Five spin-polarized electrons on Haldane's sphere at 2l = 12 with V₁, V₃ and V₅ repulsion

N = 5 spin-polarized electrons share the 13 orbitals of one Landau level on a sphere, a finite shell with l = 6. That is the value 2l = 3 N − 3 of Laughlin's ν = 1/3 state. With n_m the number of pairs of angular momentum 2l − m (m odd), and Haldane's pseudopotentials V_m as coefficients,
H = n₁ + n₃ + n₅.
Bound the ground-state energy E.

Bounds are rounded outwards (lower ones down, upper ones up), and the certificate's constant down. Gaps come from the printed numbers.

The 6 numbers n_m ≥ 0 sum to 10. Spread evenly over the pair states they give 7.308, the mean energy of all 1,287 states. The occupations 1110000000011 of the L_z orbitals give E ≤ 5.543. An unrestricted determinant (70 ms) gives E ≤ 5.486. The best vector in 73 occupation states (20 ms) gives E ≤ 5.010. Gaps to the best upper bound are given as shares of the 2.298 gained below that mean.

Minimizing ⟨H⟩ over mean n_m, under conditions that every state obeys, bounds E from below. The rank-k density multipole has the square G_k = 5 + 2 Σ R_k(m) n_m ≥ 0, where the 6j symbol in R_k(m) = 13(−1)^m{6 6 12−m; 6 6 k} makes it a polynomial in x = (12 − m)(13 − m)/84 − 1: R₁ = x, R₂ = (84 x² + x − 28)/55.
With G₁ alone, the minimum 3.235 has n₁ = 55/17 and n₇ = 115/17, where R₁ ≈ 0.571, −0.643 and G₁ = 0. Dually, with rounded multipliers, every V_m ≥ 0.5293 + 0.8235 R₁, and Σ R_k n_m ≥ −2.5, so E ≥ 10·0.5293 − 2.5·0.8235 ≥ 3.234.
With G₁, …, G₄ alone, the minimum 3.710 has n₁ ≈ 3.71, n₇ ≈ 4.56 and n₁₁ ≈ 1.73, where R₄ ≈ −0.485, −0.443, 0.762 and G₁ = G₄ = 0. Dually, again with rounded multipliers, every V_m ≥ 0.6364 + 0.8315 R₁ + 0.2300 R₄, so E ≥ 10·0.6364 − 2.5·1.0615 ≥ 3.710.
With G₁, …, G₈ alone, the minimum 3.723 has n₁ ≈ 3.72, n₇ ≈ 4.45, n₉ ≈ 0.139 and n₁₁ ≈ 1.69, where R₇ ≈ −0.085, −0.377, 0.409, −0.333 and G₁ = G₄ = G₇ = 0.
Each row gives the bound, and the multipole that its minimum violates most, both from unrounded n_m.
conditions | E ≥ | gap | worst multipole | time
G_k, k ≤ 1 | 3.235 | 77% | G₄ = −4.1 | <1 ms
G_k, k ≤ 2 | 3.235 | 77% | G₄ = −4.1 | <1 ms
G_k, k ≤ 3 | 3.235 | 77% | G₄ = −4.1 | <1 ms
G_k, k ≤ 4 | 3.710 | 57% | G₇ = −0.22 | <1 ms
G_k, k ≤ 5 | 3.710 | 57% | G₇ = −0.22 | <1 ms
G_k, k ≤ 6 | 3.710 | 57% | G₇ = −0.22 | <1 ms
G_k, k ≤ 8 | 3.723 | 56% | all ≥ 0 | <1 ms

A rounded certificate for the full linear program subtracts
0.402 G₁ + 0.109 G₄ + 0.057 G₇
from H, leaving the constant −2.84000 and pair energies ≥ 0.65595. So E ≥ 10·0.65595 − 2.84000 ≥ 3.719. The best trial state's excess of 1.291 over that sits, by unrounded values, in n₅ (39%), n₃ (20%), G₁ (15%), G₄ (14%) and G₇ (12%). The unrounded certificate, which isn't printed, proves the stronger 3.723.

For cubic O, O†O + OO† has no three-body part, so it constrains the n_m too. Its positivity for O = a†a†a† (T1: 13 blocks up to 2×2, 30 ms) gives 3.996 (gap 44%). Adding O = a†a†a (T2: 17 blocks up to 6×6, 60 ms) gives 4.425 (gap 25%). In all, 4.425 ≤ E ≤ 5.010, with the lower bound from the run with T2, whose own certificate isn't printed.

The mean n_m at each optimum, and the structure factor from all the unrounded n_m (uncertified):
m | x | spread evenly | linear program | + T1, T2 | best trial
1 | 0.57 | 2.95 | 3.72 | 3.03 | 3.09
3 | 0.07 | 2.44 | 0 | 1.00 | 1.01
5 | −0.33 | 1.92 | 0 | 0.39 | 0.91
7 | −0.64 | 1.41 | 4.45 | 3.36 | 2.75
9 | −0.86 | 0.90 | 0.14 | 1.23 | 1.32
11 | −0.98 | 0.38 | 1.69 | 0.97 | 0.93
G_k/5 for k = 1, …, 12, linear program: 0, 1.86, 0.40, 0, 0.41, 1.31, 0, 1.36, 1.50, 0.22, 0.71, 0.23.
+ T1, T2: 0.00, 1.55, 0.50, 0.23, 0.79, 0.90, 0.36, 1.04, 1.19, 0.58, 0.52, 0.35.
Best trial: 0.10, 1.45, 0.50, 0.33, 0.68, 0.84, 0.54, 0.96, 1.04, 0.63, 0.56, 0.37.

With the same H and other fluxes:
2l | E ≥ | E ≤
10 | 6.057 | 6.310
11 | 5.084 | 5.689
12 | 4.425 | 5.010
13 | 3.820 | 4.353
The cusp E(11) + E(13) − 2E(12) lies between −1.116 and 1.192, which leaves its sign open.